Ising model on the rhombohedral lattice of chains, with J₁, J₂, J₃, W and h

The infinite rhombohedral lattice of chains consists of the integer points (x, y, z) with x − y ≡ z mod 3, with metric R² = 10x² + 10xy + 10y² + z². Each site has a spin σ = ±1, and H = Σ J σᵢσⱼ + Σ W σᵢσⱼσₖ − Σ h σᵢ, counting each pair once, with couplings labelled by symmetry class. W acts on every image of the triangle (0,0,0), (1,0,1), (0,0,3) (6 per site).

class | R² | example | pairs per site
1 | 9 | (0,0,0) to (0,0,3) | 1
2 | 11 | (0,0,0) to (1,0,1) | 3
3 | 14 | (0,0,0) to (0,1,2) | 3

Bound the ground-state energy per site, E₀, for (J₁, J₂, J₃, W, h) = (8, 7, 6, −2, 13), (3, 2, 1, 1, 3) and (6, 3, 1, 2, 23).

With spatial averages M = ⟨σ⟩, C = ⟨σᵢσⱼ⟩ and T = ⟨σᵢσⱼσₖ⟩, the energy per site is E = J₁C₁ + 3J₂C₂ + 3J₃C₃ + 6WT − hM. An inequality that holds in every state of a small cluster can be averaged over all the cluster's symmetry images. That makes it a linear constraint on these moments in any configuration, periodic or not. Below, a, b, c, … are the values on a cluster's sites, in order, and brackets give the classes of their pairs. Each step adds a constraint that the last optimum violates, and minimizes E again. The steps were picked from a wider search, with the final certificate known.

For (8, 7, 6, −2, 13), E = −13M + 8C₁ + 21C₂ + 18C₃ − 12T. Term by term, E ≥ −72 at the moments (M, C₁, C₂, C₃, T) = (1, −1, −1, −1, 1).
On the pair a (0,0,0), b (0,1,2) [in class 3], L₁ = ⟨(1−a)(1−b)⟩ = 1 − 2M + C₃ ≥ 0. It was −2 at the last optimum; now linear programming gives E ≥ −59 at (0, −1, −1, −1, 1).
On the triangle a (0,0,0), b (1,0,1), c (0,1,2) [ab, bc in class 2; ac in 3], ⟨(a+b+c)²⟩ = 3 + 4C₂ + 2C₃ ≥ 1, as the sum is odd, so L₂ = 1 + 2C₂ + C₃ ≥ 0. It was −2; now E ≥ −38 at (0, −1, 0, −1, 1).
On (0,0,0), (1,0,1), (0,0,3) [ac in 1; ab in 2; bc in 3], (a+b+c)² ≥ 1 gives L₃ = 1 + C₁ + C₂ + C₃ ≥ 0. It was −1; now E ≥ −36 at (1, −1, −1, 1, 1).
On (0,0,0), (0,0,3) [in class 1], L₄ = ⟨(1−a)(1−b)⟩ = 1 − 2M + C₁ ≥ 0. It was −2; now E ≥ −32 at (1/3, −1/3, −1/3, −1/3, 1).
On (0,0,0), (1,0,1), (0,0,3) [ac in 1; ab in 2; bc in 3; abc in T], L₅ = ⟨(1−a)(1−b)(1−c)⟩ = 1 − 3M + C₁ + C₂ + C₃ − T ≥ 0. It was −2; now E ≥ −77/3 at (−1/3, 0, 0, −1, 1).
On the sites of L₁, L₆ = ⟨(1+a)(1+b)⟩ = 1 + 2M + C₃ ≥ 0. It was −2/3; now E ≥ −70/3 at (−1/3, −1/3, −1/3, −1/3, 1).
On the tetrahedron a (0,0,0), b (1,0,1), c (0,1,2), d (0,0,3), add these lines, whose means follow the arrows:
  b + c → 2M
  2bc + ab + cd → 4C₂
  ac + bd → 2C₃
  −(abd + acd) → −2T
Over 2⁴ states the least sum is −2, so L₇ = 1 + M + 2C₂ + C₃ − T ≥ 0. It was −4/3; now E ≥ −18 at (0, 0, 0, −1, 0).
The certificate is E + 18 = (3/4)L₂ + (7/4)L₃ + (25/4)L₅ + (23/4)L₇ + (7/2)(1 + C₃), in which no term is negative. From above, a search of periodic cells suggests σ = −1 only where z ≡ 0, 1 mod 4 (4-site cell). Per cell 2 of 4, 6 of 12 and 12 of 12 pairs are antiparallel, which matches the optimum, so E₀ = −18.
Relative to the ordering energy (a uniformly random configuration’s energy minus this one’s), 18, the gap went 300%, 228%, 111%, 100%, 78%, 43%, 30%, 0, and dropping one constraint reopens it to 44% (L₅) or 30% (L₇). Dropping just L₂ or L₃ costs nothing. For general couplings the multipliers are (6J₂ + 18W + h − 2J₁)/4 on L₂, (4J₁ + 6W − h)/4 on L₃, (h − 6W)/4 on L₅, (−18W − h)/4 on L₇ and (6J₃ − J₁ − 3J₂)/2 on (1 + C₃). Varying h alone, the proof holds for 10 ≤ h ≤ 20.

For (3, 2, 1, 1, 3), E = −3M + 3C₁ + 6C₂ + 3C₃ + 6T. With L₁ to L₇, E ≥ −12 at (0, −1, −1, 1, −1).
On the sites of L₅, L₈ = ⟨(1−a)(1−b)(1+c)⟩ = 1 − M − C₁ + C₂ − C₃ + T ≥ 0. It was −1; now E ≥ −11 at (1/3, −1/3, −1/3, −1/3, −1).
On the sites of L₇, add:
  bc → C₂
  abd + acd → 2T
Over 2⁴ states the least sum is −1, so L₉ = 1 + C₂ + 2T ≥ 0. It was −4/3; now E ≥ −33/5 at (1/5, −3/5, 1/5, −3/5, −3/5).
The certificate is E + 33/5 = (3/10)L₁ + (21/10)L₃ + (3/10)L₄ + (3/5)L₅ + (33/10)L₉. Take σ = −1 only where z ≡ 0, 1 mod 5 (5-site cell). Per cell 4 of 5, 6 of 15 and 12 of 15 pairs are antiparallel, which matches the optimum, so E₀ = −33/5.
Relative to the ordering energy, 33/5, the gap went 82%, 67%, 0, and dropping one constraint reopens it to 2.3% (L₁), 23% (L₃), 2.3% (L₄), 6.1% (L₅) or 67% (L₉). As C₂ = 1/5 − (3/5)L₁ − (1/5)L₃ − (3/5)L₄ + (4/5)L₅ + (2/5)L₉, any configuration within ε of E₀ has 1/5 − 2ε ≤ C₂ ≤ 1/5 + (4/3)ε.

For (6, 3, 1, 2, 23), E = −23M + 6C₁ + 9C₂ + 3C₃ + 12T. With L₁ to L₉, E ≥ −35/2 at (1/2, 0, 0, 0, −1/2).
The certificate is E + 35/2 = (11/4)L₁ + (23/4)L₄ + (25/16)L₅ + (21/16)L₈ + (49/8)L₉. Take σ = −1 only where z ≡ 0 mod 4 (4-site cell). Per cell 2 of 4, 6 of 12 and 6 of 12 pairs are antiparallel, which matches the optimum, so E₀ = −35/2.
Relative to the ordering energy, 35/2, dropping one constraint reopens the gap to 31% (L₁), 66% (L₄), 6.5% (L₅), 20% (L₈) or 47% (L₉). The simpler choice of σ = −1 only where z ≡ 0 mod 2 (2-site cell) has moments (0, −1, −1, 1, 0), so the certificate's nonzero term is L₁ = 2, and it lies (11/4)·2 = 11/2 above the lower bound.

The searches whose results were kept took 1 s.